Onsager's bound for 41 line charges in a round harmonic trap

41 classical line charges (or point vortices) move in a plane: 3 of kind A (charge q = 3, stiffness s = 1), 12 of kind B (charge q = 3, stiffness s = 2), 20 of kind C (charge q = 1, stiffness s = 3) and 6 of kind D (charge q = 3, stiffness s = 6). A pair at distance r has the energy −qq′ ln r, and the trap gives each particle qsρ²/2, where ρ is its distance from the centre. A charge 10 of the same sign is fixed at the centre. Enclose the lowest energy E₀.

Bounds are rounded outwards (lower ones down, upper ones up). Percentage gaps come from the printed bounds.

Onsager's idea is to smear each charge over a disc of radius a. By Newton's theorem that can only lower the repulsions, and it adds the self-energy q²(1/8 − ½ ln a). The result is a charged fluid, whose energy is convex in its density, so it can't lie below the fluid's equilibrium.

The fluid. A layer that encloses the charge y balances at ρ² = y/s, and adds (y/2)(1 − ln(y/s)) per unit charge, whose integral is y²(3/8 − ¼ ln(y/s)). Stiffer kinds lie inside, with empty gaps between them.
kind | y | ρ | energy
D | 10 to 28 | 1.291 to 2.16 | −32.7
C | 28 to 48 | 3.055 to 4 | −589.2
B | 48 to 84 | 4.899 to 6.481 | −2980.7
A | 84 to 93 | 9.165 to 9.644 | −1387.3
The total is −4989.9.

Smearing also raises a particle's trap energy by (1/4)qsa². The two costs are least at a² = q/s, when the disc has the fluid's density, and then total q²(3/8 − ½ ln a). The table uses the unrounded a.
kind | a | cost each | cost in all
A | 1.7321 | 0.90312 | 2.7
B | 1.2247 | 2.4627 | 29.6
C | 0.5774 | 0.64965 | 13.0
D | 0.7071 | 4.93458 | 29.6
Subtracting 74.9 gives E₀ ≥ −5064.8.

The best of 300 numerical descents gives −5064.8 ≤ E₀ ≤ −5040.8. Its particles lie at these ρ:
kind | fluid | crystal | 2a | median distance to the nearest particle of any kind
A | 9.17–9.64 | 3 at 9.26 | 3.46 | 4.29
B | 4.90–6.48 | 12 at 5.61–5.77 | 2.45 | 2.20
C | 3.06–4.00 | 20 at 3.49–3.61 | 1.15 | 1.09
D | 1.29–2.16 | 6 at 1.71 | 1.41 | 1.71

Overlapping discs account for under 0.1% of the gap (uncertified, from unrounded values): 20 CC pairs within 1.15, the closest at 1.07. The rest is the smeared crystal's energy above the fluid's. Relative to Σq² = 209, the gap is 11%. Other shapes, each at its best size, do no better:
smearing | lower bound | gap
hollow rings | −5074.9 | 16%
Gaussian clouds | −5068.8 | 13%
discs of one radius, 0.916 | −5077.4 | 18%